Quantum free energy of a crystal with the zincblende structure at T = 1/10

An infinite crystal has lattice vectors (0, 2, 2), (2, 0, 2) and (2, 2, 0), with A of mass 2 at (0, 0, 0) and B of mass 1 at (1, 1, 1). Each pair along a unit vector n has energy ½κ(n·(u − u′))² in its displacements, with κ = 4 at distance √3, κ = 2 at distance 2√2 and κ = 1 at distance √11. With ħ and Boltzmann's constant 1, bound W, the excess of the quantum over the classical free energy per mode.

Bounds are rounded outwards (lower ones down, upper ones up), and the gaps between them come from the printed numbers.

W is the mean of g = T ln(sinh y/y), y = 5√x, over the eigenvalues x = ω² of D, the matrix of force constants with each row divided by the mass of its site. As a sum of T ln(1 + x/ν²) over Matsubara frequencies ν, g(x) has derivatives of alternating sign. Since (a − b)² ≤ 2a² + 2b² for each spring, x is at most twice the highest ω² of one atom with the rest clamped, so x ≤ 104/3.

Site A has four springs of 4 to mass 1, twelve springs of 2 to mass 2 and twelve springs of 1 to mass 1, so its own block of D has eigenvalues 26/3, 26/3, 26/3 and it adds to tr D² 3×(26/3)² + 4×8 + 12×1 + 12×1/2 = 826/3.
Site B has four springs of 4 to mass 2, twelve springs of 2 to mass 1 and twelve springs of 1 to mass 2, so its own block of D has eigenvalues 52/3, 52/3, 52/3 and it adds to tr D² 3×(52/3)² + 4×8 + 12×4 + 12×1/2 = 2962/3.

For k = 0, 1, …, the moments mₖ = ⟨xᵏ⟩ begin 1, 13, 1894/9, 1405339/363, then about 77001.9, 1.61228×10⁶. The means of (104/3 − x)xᵏ begin 65/3, 2162/9, 11186045/3267, then about 57208.6, 1.05712×10⁶. These means, and the rules and series below, use the unrounded moments.

A Gauss, Radau or Lobatto rule replaces the spectrum by a few weighted nodes with the same moments up to order K, fixing none, one or both ends of x's range as nodes. The others are the roots of a polynomial that is orthogonal under the weight which vanishes at those ends. The rule integrates a Hermite interpolant of g, whose remainder has one sign, so rules with a node at 0 give lower bounds and the others upper bounds.
K = 1: Lobatto gives (5/8) g(0) + (3/8) g(104/3), so W ≥ 0.951.
   Gauss gives g(13), so W ≤ 1.445.
K = 2: Radau gives (373/1894) g(0) + 0.8031 g(1894/117), so W ≥ 1.318.
   Radau gives 0.9189 g(2162/195) + (373/4598) g(104/3) ≈ 1.208 + 0.206, so W ≤ 1.414.
K = 3: Lobatto gives 0.1388 g(0) + 0.82563 g(14.253) + 0.03554 g(104/3) ≈ 0 + 1.2587 + 0.0901, so W ≥ 1.348.
   Gauss, from the roots of 406197x² − 11130795x + 59218433, gives 0.55414 g(7.2254) + 0.44586 g(20.177) ≈ 0.5624 + 0.8317, so W ≤ 1.395.
K = 4: Radau, from the roots of x² − 30.8335x + 201.329, gives 0.05433 g(0) + 0.6038 g(9.388) + 0.34187 g(21.446) ≈ 0 + 0.718 + 0.660, so W ≥ 1.378.
   Radau, from the roots of x² − 25.306x + 122.54, gives 0.4833 g(6.525) + 0.5077 g(18.78) + 0.008971 g(104/3) ≈ 0.461 + 0.909 + 0.023, so W ≤ 1.393.

Gaps are relative to the last row's midpoint, W ≈ 1.39, and some odd K are skipped.
K | W ≥ | W ≤ | gap/W
5 | 1.3827 | 1.3904 | 0.55%
6 | 1.3871 | 1.3901 | 0.22%
7 | 1.3876 | 1.3896 | 0.14%
8 | 1.38851 | 1.38946 | 0.068%
10 | 1.38892 | 1.38930 | 0.027%
12 | 1.38907 | 1.38924 | 0.012%
These rules and 12 exact moments took 2 s. The Wigner–Kirkwood series begins with about 5.417 − 73.07 + 2134 − 79574 ≈ −77508, with growing terms. Over a range of T, K = 8 gives:
T | W ≥ | W ≤
2/5 | 0.890841 | 0.890858
1/5 | 1.17698 | 1.17727
1/10 | 1.38851 | 1.38946
1/20 | 1.5286 | 1.5303
1/40 | 1.6158 | 1.6180

Doubling the mass of every B changes the moments to 1, 26/3, 769/9, 2979518/3267, 48912087151/4743684, …, and K = 12 then gives 1.10732 ≤ W′ ≤ 1.10738. The reduced isotopic partition-function ratio r per B has ln r = 6(W − W′)/T, so 16.901 ≤ ln r ≤ 16.916, where Bigeleisen and Mayer's first-order formula gives 108.